Testing second-order perturbation theory for a three-term power-law potential in three dimensions

(a) A particle in three dimensions has H = −∇² + V with V = r²/10 + 2r − 8/r (ħ²/2m = 1). E₀ is its lowest energy with angular momentum ℓ = 1. Let C be the energy through second order in P = r²/10 + 2r. First order is too high and the second-order term is negative, which suggests E₀ ≥ C. Prove or refute this.
(b) As in (a), with V = r²/10 + 2r − 12/r and ℓ = 2.

Bounds are rounded outwards (lower ones down, upper ones up), and in the proof C is rounded towards E₀. Gaps and percentages come from the rounded numbers as printed.

(a) Writing ψ = rYf(r), with Y a spherical harmonic, makes f a radial function in 5 dimensions, with ∇²f = f″ + 4f′/r and weight r⁴.

Without P the state is φ = e^(−2r), at energy −4. Averaging over the normalized φ², ⟨rⁿ⁺¹⟩/⟨rⁿ⟩ = (n + 5)/4, so ⟨r⟩ = 5/4, ⟨r²⟩ = 15/8, ⟨r³⟩ = 105/32, ⟨r⁴⟩ = 105/16 and ⟨r⁵⟩ = 945/64. Then the first order is ⟨r²/10 + 2r⟩ = 3/16 + 5/2 = 43/16. The correction gφ solves −∇²g + 4g′ = −r²/10 − 2r + 43/16, and matching powers gives g = −r³/120 − 43r²/160. The second order is
  ⟨g(P − 43/16)⟩ = ⟨−r⁵/1200 − 209r⁴/4800 − 989r³/1920 + 1849r²/2560⟩ = −63/5120 − 1463/5120 − 6923/4096 + 5547/4096 = −1623/2560
so C = −4 + 43/16 − 1623/2560 = −4983/2560 < −1.946.

For real W(r), integrating ‖f′ + Wf‖² by parts gives H = A†A + U, with A = d/dr + W and U = V + div W − W², where div W = W′ + 4W/r (it is enough to treat f that vanish near r = 0). As A†A ≥ 0, E₀ ≥ inf U, and a number lies under U if the difference can be written with no negative term. With W = br + a, U = (1/10 − b²)r² + (2 − 2ab)r + 5b − a² + (4a − 8)/r, and inf U is largest near a = 2.12 and b = 0.316. For W = 3r/10 + 21/10,
  div W = 3/2 + 42/(5r) and W² = 9r²/100 + 63r/50 + 441/100
  U = r²/100 + 37r/50 − 291/100 + 2/(5r)
  r(U + 15/8) = r³/100 + 37r²/50 − 207r/200 + 2/5 = (r − 3/4)²(r/100 + 32/45) + 79r²/1800 + 5r/192 ≥ 0
so E₀ ≥ −15/8 = −1.875. That exceeds C, so the claim is true here.

Upper bound. The mean energy of any trial state is at least E₀. The state f = e^(−ar) has ⟨rⁿ⁺¹⟩/⟨rⁿ⟩ = (n + 5)/(2a), and kinetic energy a². So ⟨H⟩ = a² + 3/(4a²) + 5/a − 4a, which has a minimum near a = 2.46, and a = 5/2 gives E₀ ≤ 25/4 + 3/25 + 2 − 10 = −163/100 = −1.63.

A more flexible state does better. Take f = (1 + 25r/16)φ with φ = e^(−25r/8), so that f′/φ = −625r/128 − 25/16. Averaging over the normalized φ², ⟨rⁿ⁺¹⟩/⟨rⁿ⟩ = 4(n + 5)/25, so ⟨1/r⟩ = 25/16, ⟨r⟩ = 4/5, ⟨r²⟩ = 96/125, ⟨r³⟩ = 2688/3125 and ⟨r⁴⟩ = 86016/78125. Then
  norm = ⟨625r²/256 + 25r/8 + 1⟩ = 15/8 + 5/2 + 1 = 43/8
  kinetic = ⟨390625r²/16384 + 15625r/1024 + 625/256⟩ = 9375/512 + 3125/256 + 625/256 = 16875/512
  potential = ⟨125r⁴/512 + 665r³/128 + 127r²/20 − 561r/32 − 25 − 8/r⟩ = 168/625 + 2793/625 + 3048/625 − 561/40 − 25 − 25/2 = −209553/5000
and E₀ ≤ (16875/512 − 209553/5000)/(43/8) < −1.665.

So −1.875 ≤ E₀ ≤ −1.665, a gap of 3.5% of the kinetic energy (5.99). Numerically (uncertified) E₀ ≈ −1.6694. On the same scale the lower bound misses it by 3.4%, and the upper bounds −1.630 and −1.665 by 0.66% and 0.073%. C ≈ −1.9465 lies below the numerical E₀ by 4.6% of that scale.

(b) Writing ψ = r²Yf(r), with Y a spherical harmonic, makes f a radial function in 7 dimensions, with ∇²f = f″ + 6f′/r and weight r⁶.

Without P the state is φ = e^(−2r), at energy −4. Averaging over the normalized φ², ⟨rⁿ⁺¹⟩/⟨rⁿ⟩ = (n + 7)/4, so ⟨r⟩ = 7/4, ⟨r²⟩ = 7/2, ⟨r³⟩ = 63/8, ⟨r⁴⟩ = 315/16 and ⟨r⁵⟩ = 3465/64. Then the first order is ⟨r²/10 + 2r⟩ = 7/20 + 7/2 = 77/20. The correction gφ solves −∇²g + 4g′ = −r²/10 − 2r + 77/20, and matching powers gives g = −r³/120 − 11r²/40. The second order is
  ⟨g(P − 77/20)⟩ = ⟨−r⁵/1200 − 53r⁴/1200 − 1243r³/2400 + 847r²/800⟩ = −231/5120 − 1113/1280 − 26103/6400 + 5929/1600 = −32963/25600
so C = −4 + 77/20 − 32963/25600 < −1.437.

For real W(r), integrating ‖f′ + Wf‖² by parts gives H = A†A + U, with A = d/dr + W and U = V + div W − W², where div W = W′ + 6W/r (it is enough to treat f that vanish near r = 0). With W = a, U = r²/10 + 2r − a² + (6a − 12)/r, and inf U is largest near a = 2.53. For W = 5/2,
  div W = 15/r and W² = 25/4
  U = r²/10 + 2r − 25/4 + 3/r
  r(U + 5/4) = r³/10 + 2r² − 5r + 3 = (r − 1)²(r/10 + 39/40) + (49/40)(r − 9/7)² ≥ 0
so E₀ ≥ −5/4 = −1.25. That exceeds C, so the claim is true here.

Upper bound. Take f = φ = √r·e^(−3r), so that f′/φ = 1/(2r) − 3. Averaging over the normalized φ², ⟨rⁿ⁺¹⟩/⟨rⁿ⟩ = (n + 8)/6, so ⟨1/r²⟩ = 6/7, ⟨1/r⟩ = 6/7, ⟨r⟩ = 4/3 and ⟨r²⟩ = 2. Then
  kinetic = ⟨9 − 3/r + 1/(4r²)⟩ = 9 − 18/7 + 3/14 = 93/14
  potential = ⟨r²/10 + 2r − 12/r⟩ = 1/5 + 8/3 − 72/7 = −779/105
and E₀ ≤ 93/14 − 779/105 = −163/210 < −0.776.

So −1.250 ≤ E₀ ≤ −0.776, a gap of 7.1% of the kinetic energy (6.67). Numerically (uncertified) E₀ ≈ −0.7854. On the same scale the lower bound misses it by 7.0%, and the upper by 0.14%. C ≈ −1.4376 lies below the numerical E₀ by 9.8% of that scale.